A lower bound from overlapping impurity models for a C₁₁H₁₁ radical with one square in the Hubbard model

The molecule is C₁₁H₁₁, with the SMILES [CH2]C1=CC(=C)C1=C(C=C)C=C. Its 11 carbons, numbered in that order, have one π orbital each, and the 11 bonds are 1–2–3–4–5, 6–7–8–9, 10–11, 2–6, 4–6 and 7–10. The Hamiltonian is H = −t Σ hᵢⱼ + U Σ nᵢ↑nᵢ↓, where hᵢⱼ = Σσ (c†ᵢσ cⱼσ + h.c.) hops along a bond. Here t = 1 and U = 1, so energies are in units of t.

We bound E₀, the lowest energy of this finite lattice model with 11 π electrons, by writing H as small impurity models plus free electrons.

Bounds are rounded outwards (lower ones down, upper ones up). Gaps and their percentages come from the printed numbers.

The Hückel levels are ±2.414, ±1.732, ±1 (twice), ±0.414 and 0, so 11 free electrons leave an open shell, with one in the orbital at 0. The best determinant found gives −10.474 and a Lanczos vector of spin 1/2 over 213,444 determinants gives E₀ ≤ −10.694. The difference, 0.220, serves as the correlation energy.

Let P be the spin-summed density matrix of free electrons at a temperature τ. For τ = 0.2, the best of seven tried for single atoms, the chemical potential is 0.00 and the occupations, each rounded from its full value, are over 1.99 (×2), 1.99 (×2), 1.78, 1.00, 0.22, 0.01 (×2) and under 0.01 (×2). In P, atom i is tied to just one other orbital, its bath fᵢ ∝ Σ Pᵢⱼcⱼ over j ≠ i. Since n↑n↓ = 0.5(n − 1)² + 0.5(n − 1), we take from H, for each atom, the two-orbital piece 0.5(nᵢ − 1)² − vΣσ(c†ᵢσfᵢσ + h.c.), with fᵢ normalized. What remains has no interaction, and the lowest energies of all the parts add up to a lower bound, although the fᵢ overlap. A piece's lowest energy is 0.25 − √(0.0625 + 4v²). Below, fᵢ is row i of 100P, rounded and without its smallest entries, for the first of the equivalent atoms; v is tuned; and the slack is the piece's mean in the symmetry-averaged trial state less its bound.

atoms | fᵢ ∝ | v | energy ≥ | slack
1, 5 | 74c₂ − 25c₄ − 12c₇ + 7c₉ + 7c₁₁ | 0.15 | −0.1406 | 0.073
2, 4 | 74c₁ + 49c₃ + 37c₆ − 25c₅ − 5c₈ − 5c₁₀ | 0.82 | −1.4090 | 0.020
3 | 49c₂ + 49c₄ − 23c₇ + 14c₉ + 14c₁₁ | 0.15 | −0.1406 | 0.083
6 | 63c₇ + 37c₂ + 37c₄ − 26c₉ − 26c₁₁ | 0.2 | −0.2217 | 0.046
7 | 63c₆ + 46c₈ + 46c₁₀ − 23c₃ − 12c₁ − 12c₅ | 0.31 | −0.4186 | 0.032
8, 10 | 85c₉ + 46c₇ − 13c₁₁ − 5c₂ − 5c₄ | 0.52 | −0.8197 | 0.011
9, 11 | 85c₈ − 26c₆ + 14c₃ − 13c₁₀ + 7c₁ + 7c₅ | 0.22 | −0.2561 | 0.025

The 11 pieces add up to at least −6.0317. H's one-body matrix less theirs has eigenvalues e = ±1.5032, ±0.8264, ±0.2431, ±0.0022, ±0.0015 and 0, and the remainder is Σ e(n − 1) over those orbitals. With 11 electrons Σ e(n − 1) is at least −5.153, so E₀ ≥ −5.153 − 6.0317 = −11.1847. The 11 pieces' slacks add up to 0.419, which is 85% of the 0.4907 between this and the upper bound.

With P unrounded, τ sets how far the baths reach. A piece can also be a bond with its baths (orthogonalized to it and each other), any one-body terms and tuned shares of U. Each bound is found and verified in about 0.1 s for atoms and 0.5 s for bonds, and gaps are shares of the correlation energy.

τ | neighbours' share of Σ Pᵢⱼ², i ≠ j | E₀ ≥ from 11 atoms | gap | E₀ ≥ from 11 bonds | gap
0.1 | 87% | −11.215 | 237% | −10.841 | 67%
0.2 | 90% | −11.175 | 219% | −10.856 | 74%
0.3 | 93% | −11.184 | 223% | −10.862 | 76%
0.5 | 96% | −11.314 | 282% | −10.859 | 75%
0.7 | 98% | −11.437 | 338% | −10.862 | 76%
1 | 99% | −11.547 | 388% | −10.887 | 88%
2 | 99.9% | −11.667 | 442% | −10.948 | 115%

At τ = 0.1, the 15 connected triples with their baths (up to six orbitals, 30 s) give E₀ ≥ −10.759, a gap of 30%. Without baths, the bounds and gaps are −13.121 (1103%) for atoms, −12.163 (668%) for bonds, −11.510 (371%) for triples and −11.200 (230%) for connected sets of four. At best, −10.759 ≤ E₀ ≤ −10.694. At other U, the best of those temperatures give:

U | best determinant | E₀ ≤ | τ | E₀ ≥ from atoms | gap | τ | E₀ ≥ from bonds | gap
0.5 | −11.791 | −11.847 | 0.1 | −12.062 | 384% | 0.1 | −11.910 | 113%
2 | −8.015 | −8.739 | 0.5 | −9.725 | 136% | 0.7 | −9.060 | 44%
4 | −4.972 | −6.040 | 0.7 | −7.583 | 144% | 1 | −6.510 | 44%
8 | −2.677 | −3.493 | 2 | −4.939 | 177% | 2 | −3.886 | 48%